At which order in the interaction does each density-matrix bound fail? Borylethylene (H₂BCHCH₂), (6e, 7o)

The model geometry is planar Cs, with these bond lengths in Å: C1–C2 1.35; B–C2 1.54; C1–H1 1.09; C1–H2 1.09; C2–H3 1.09; B–H4 1.21; B–H5 1.21. Angles: B–C2–C1 121°, H3–C2–C1 118°, H1–C1–C2 121°, H2–C1–C2 123°, H4–B–C2 119°, H5–B–C2 122°. Dihedrals: B–C2–C1–H1 0°, H4–B–C2–C1 0°. H is the Coulomb Hamiltonian of 6 electrons in the 7 active orbitals of a ¹A′ CASSCF/cc-pVDZ solution, with 8 inner orbitals (8 a′) kept full. The orbitals listed are the canonical Hartree–Fock orbitals of this H. This finite model is defined by its integrals in double precision, and its lower bounds say nothing about the continuum.

Orbitals (Cs labels; main atomic weights):
1 (a′): σ(C1–H2); C1 2p 33%, H2 1s 31%, C1 2s 12%
2 (a′): σ(B–C2); C2 2p 31%, B 2p 25%, H2 1s 13%
3 (a″): π(C1–C2); C2 2p 49%, C1 2p 44%
4 (a″): mixed π; C1 2p 53%, C2 2p 26%
5 (a″): π*(B–C2); B 2p 40%, C2 2p 21%, non-valence 35%
6 (a′): σ*(C1–H2); H2 1s 52%, C1 2p 24%
7 (a′): σ*(B–C2); B 2p 28%, B 2s 23%, C2 2p 22%

The determinant Φ with occupations |2220000⟩ lies at −103.2970 hartree. E is H's lowest singlet eigenvalue, in millihartree (mEh) from there, and −E will be called the correlation energy. Now let F be Φ's Fock operator and H(λ) = F + λ(H − F), with integrals again in double precision. E(λ) is its lowest singlet eigenvalue minus ⟨Φ|H(λ)|Φ⟩. How do the lower bounds on E(λ)/λ² depend on λ?

Energy bounds are rounded outwards (lower ones down, upper ones up). The gaps and percentages that follow come from the printed numbers.

⟨H⟩ is linear in the one- and two-electron density matrices (the moments), so its minimum under conditions that every state obeys is a lower bound, here certified in interval arithmetic. The minimizing moments are called the optimum. With annihilators a, occupations n = a†a and their total N, ⟨B†B⟩ ≥ 0 for any linear combination B of monomials aa (D), a†a† (Q) or a†a (G). For aaa (T1) or a†aa (T2), the three-electron terms cancel in ⟨B†B + BB†⟩ ≥ 0. The moments are spin-invariant, and obey the sum rules ⟨X(N − 6)⟩ = ⟨XS_z⟩ = 0 for X = 1 or a†a.

The orbital energies are −707, −578, −388, 172, 487, 676, 820 mEh. As λ → 0, E/λ² tends to the MP2 energy. In it, moving electrons i,j → a,b gives −c(x² + y² − xy)/Δ, with the repulsion integrals x = (i,a|j,b) and y = (i,b|j,a), the rise Δ in orbital energies, and c = 1, 2 or 4 orderings of the indices. The largest terms are:
3,3 → 4,4: (3,4|3,4) = 117, so −117²/1120 = −12.2
2,3 → 5,7: (2,5|3,7) = −12 and (2,7|3,5) = −62, so −4×(12² + 62² − 12×62)/2273 = −5.7
1,1 → 6,6: (1,6|1,6) = 123, so −123²/2766 = −5.5
2,2 → 7,7: (2,7|2,7) = 110, so −110²/2796 = −4.3
3,3 → 5,5: (3,5|3,5) = 76, so −76²/1750 = −3.3
1,2 → 6,6: (1,6|2,6) = −65, so −2×65²/2637 = −3.2
1,3 → 4,6: (1,4|3,6) = −12 and (1,6|3,4) = −42, so −4×(12² + 42² − 12×42)/1943 = −2.9
From unrounded integrals, all terms add up to −47.45 (uncertified).

Bounds on E/λ², from above by the numerically exact full-CI state Ψ, with each gap as a share of that correlation energy. Pauli caps each spin orbital at one electron, and – was not solved.
λ | weight of Φ | upper | D+Pauli | DQ | DG | DQG | DQG+T1 | DQG+T1+T2
1/32 | 0.99997 | −47.896 | −33877 (70630%) | −151.9 (217%) | −52.07 (8.7%) | −50.64 (5.7%) | −48.270 (0.78%) | –
1/16 | 0.99989 | −48.352 | −17258 (35592%) | −152.2 (215%) | −52.58 (8.7%) | −51.13 (5.7%) | −48.722 (0.77%) | –
1/8 | 0.9996 | −49.2943 | −8957 (18070%) | −152.9 (210%) | −53.64 (8.8%) | −52.15 (5.8%) | −49.658 (0.74%) | −49.2947 (0.00081%)
1/4 | 0.9981 | −51.3097 | −4821 (9296%) | −154.8 (202%) | −55.92 (9.0%) | −54.35 (5.9%) | −51.676 (0.71%) | −51.3115 (0.0035%)
1/2 | 0.9905 | −55.9777 | −2760 (4831%) | −159.9 (186%) | −61.29 (9.5%) | −59.55 (6.4%) | −56.429 (0.81%) | −55.9896 (0.021%)
1 | 0.938 | −69.2909 | −1684 (2330%) | −189.4 (173%) | −76.93 (11%) | −74.92 (8.1%) | −70.518 (1.8%) | −69.4080 (0.17%)
2 | 0.309 | −135.254 | −1074 (694%) | −788 (483%) | −158.4 (17%) | −151.32 (12%) | −140.26 (3.7%) | −136.423 (0.86%)
−1/2 | 0.9951 | −41.3864 | −2672 (6356%) | −158.0 (282%) | −45.01 (8.8%) | −43.88 (6.0%) | −41.938 (1.3%) | −41.3909 (0.011%)
−1 | 0.985 | −36.7930 | −1622 (4308%) | −181.1 (392%) | −40.62 (10%) | −39.58 (7.6%) | −37.649 (2.3%) | −36.8190 (0.071%)
seconds at λ = 1 | – | – | 0.03 | 0.04 | 0.07 | 0.08 | 0.2 | 1.2

If a gap in E goes as λᵖ, then doubling λ multiplies the gap in E/λ² by 2ᵖ⁻².
conditions | λ | p
D+Pauli | 1/32 to 1/16 | 2 + log₂(17209.648/33829.104) = 1.0
DQ | 1/32 to 1/16 | 2 + log₂(103.848/104.004) = 2.0
DG | 1/32 to 1/16 | 2 + log₂(4.228/4.174) = 2.0
DQG | 1/32 to 1/16 | 2 + log₂(2.778/2.744) = 2.0
DQG+T1 | 1/32 to 1/16 | 2 + log₂(0.370/0.374) = 2.0
DQG+T1+T2 | 1/4 to 1/2 | 2 + log₂(0.0119/0.0018) = 4.7
To judge by these couplings: D+Pauli fails already at first order; DQ, DG, DQG and DQG+T1 get the second-order (MP2) term wrong; DQG+T1+T2 has an error that falls much faster than λ².

An eigenvalue is the least value of a condition's mean square over B with coefficients of norm 1. These are uncertified, like the moments below (– if above −10⁻⁵).
λ | 1/8 | 1/4 | 1/2 | 1 | 2 | −1/2 | −1
G at the DQ optimum | −0.0044 | −0.018 | −0.078 | −0.49 | −2.0 | −0.055 | −0.26
T1 at the DQG optimum | −0.00004 | −0.00015 | −0.00072 | −0.0048 | −0.076 | −0.00048 | −0.0021
T2 at the DQG optimum | −0.00006 | −0.00024 | −0.0012 | −0.0072 | −0.095 | −0.00059 | −0.0027

At λ = 1/4, the DQ optimum violates G, for example on orbitals 1 [σ(C1–H2)] and 2 [σ(B–C2)]. Take B₁ = a†₁↑a₂↓ and B₂ = a†₂↑a₁↓.
rounded mean of | Ψ | DQ
B₁†B₁ = (1−n₁↑)n₂↓ = n₂↓ − n₁↑n₂↓ | 0.0003 | −0.0001
B₂†B₂ = n₁↓(1−n₂↑) = n₁↓ − n₁↓n₂↑ | 0.0003 | −0.0001
B₁†B₂ = a†₂↓a₁↑a†₂↑a₁↓ = −a†₂↑a†₂↓a₁↓a₁↑ | −0.0001 | −0.0012
The last column's −0.0001 for B₁ is already impossible, and the cross term makes it worse. For B = B₁ + B₂, ⟨B†B⟩ = −0.0001 − 0.0001 − 2×0.0012 = −0.0026, against 0.0004 in Ψ.

At λ = 1/4, the DQG optimum violates T1, for example on orbitals 2 [σ(B–C2)], 6 [σ*(C1–H2)] and 7 [σ*(B–C2)]. For B = a₇↑a₆↑a₂↑ (braces are anticommutators), {B†, B} = n₂↑n₆↑n₇↑ + (1−n₂↑)(1−n₆↑)(1−n₇↑) = 1 − n₂↑ − n₆↑ − n₇↑ + n₂↑n₆↑ + n₂↑n₇↑ + n₆↑n₇↑ has the mean 0.00003 in Ψ, but −0.00004 in that optimum.

At λ = 1/4, the DQG optimum violates T2, for example on orbitals 1 [σ(C1–H2)], 2 [σ(B–C2)] and 7 [σ*(B–C2)]. Take B₁ = a†₂↓a₇↑a₂↑ and B₂ = a†₁↓a₇↑a₂↑.
rounded mean of | Ψ | DQG
{B₁†, B₁} = n₂↑(1−n₂↓)n₇↑ + (1−n₂↑)n₂↓(1−n₇↑) = n₂↓ − n₂↑n₂↓ + n₂↑n₇↑ − n₂↓n₇↑ | 0.000094 | 0.000017
{B₂†, B₂} = (1−n₁↓)n₂↑n₇↑ + n₁↓(1−n₂↑)(1−n₇↑) | 0.000071 | 0.000000
{B₁†, B₂} = −[n₂↑n₇↑ − (1−n₂↑)(1−n₇↑)]a†₁↓a₂↓ = (1 − n₂↑ − n₇↑)a†₁↓a₂↓ | 0.000041 | 0.000047
In the last column B₂ has a mean square of about zero, which by Cauchy–Schwarz leaves no room for such a cross term. For B = B₁ − B₂, ⟨B†B + BB†⟩ = 0.000017 + 0.000000 − 2×0.000047 = −0.000077, against 0.000083 in Ψ.

At λ = 2, the DQ optimum violates G, for example on orbitals 3 [π(C1–C2)], 4 [mixed π] and 7 [σ*(B–C2)]. Take B₁ = a†₄↑a₇↓ and B₂ = a†₃↑a₇↓.
rounded mean of | Ψ | DQ
B₁†B₁ = (1−n₄↑)n₇↓ = n₇↓ − n₄↑n₇↓ | 0.043 | 0.102
B₂†B₂ = (1−n₃↑)n₇↓ = n₇↓ − n₃↑n₇↓ | 0.044 | 0.020
B₁†B₂ = −n₇↓a†₃↑a₄↑ | 0.003 | 0.420
In the last column the cross term's size exceeds the Cauchy–Schwarz limit √(0.102×0.020) = 0.045. For B = B₁ − B₂, ⟨B†B⟩ = 0.102 + 0.020 − 2×0.420 = −0.718, against 0.081 in Ψ.

At λ = −1, the DG optimum violates Q, for example on orbitals 2 [σ(B–C2)], 3 [π(C1–C2)] and 4 [mixed π]. Take B₁ = a†₄↑a†₄↓, B₂ = a†₃↑a†₃↓ and B₃ = a†₂↑a†₂↓.
rounded mean of | Ψ | DG
B₁†B₁ = (1−n₄↑)(1−n₄↓) = 1 − n₄↑ − n₄↓ + n₄↑n₄↓ | 0.9926 | 0.9920
B₂†B₂ = (1−n₃↑)(1−n₃↓) = 1 − n₃↑ − n₃↓ + n₃↑n₃↓ | 0.0069 | 0.0062
B₃†B₃ = (1−n₂↑)(1−n₂↓) = 1 − n₂↑ − n₂↓ + n₂↑n₂↓ | 0.0015 | 0.0023
B₁†B₂ = a₄↓a₄↑a†₃↑a†₃↓ = a†₃↑a†₃↓a₄↓a₄↑ | 0.0718 | 0.0743
B₁†B₃ = a₄↓a₄↑a†₂↑a†₂↓ = a†₂↑a†₂↓a₄↓a₄↑ | 0.0158 | 0.0257
B₂†B₃ = a₃↓a₃↑a†₂↑a†₂↓ = a†₂↑a†₂↓a₃↓a₃↑ | 0.0016 | −0.0008
For B = B₁ − 8B₂ − 7B₃, the last column gives ⟨B†B⟩ = 0.9920 + 64×0.0062 + 49×0.0023 − 16×0.0743 − 14×0.0257 − 112×0.0008 = −0.1367, against 0.3169 in Ψ.

The DQ gap is 16 times the DG gap with repulsion (λ = 1), and 38 times it with attraction (λ = −1).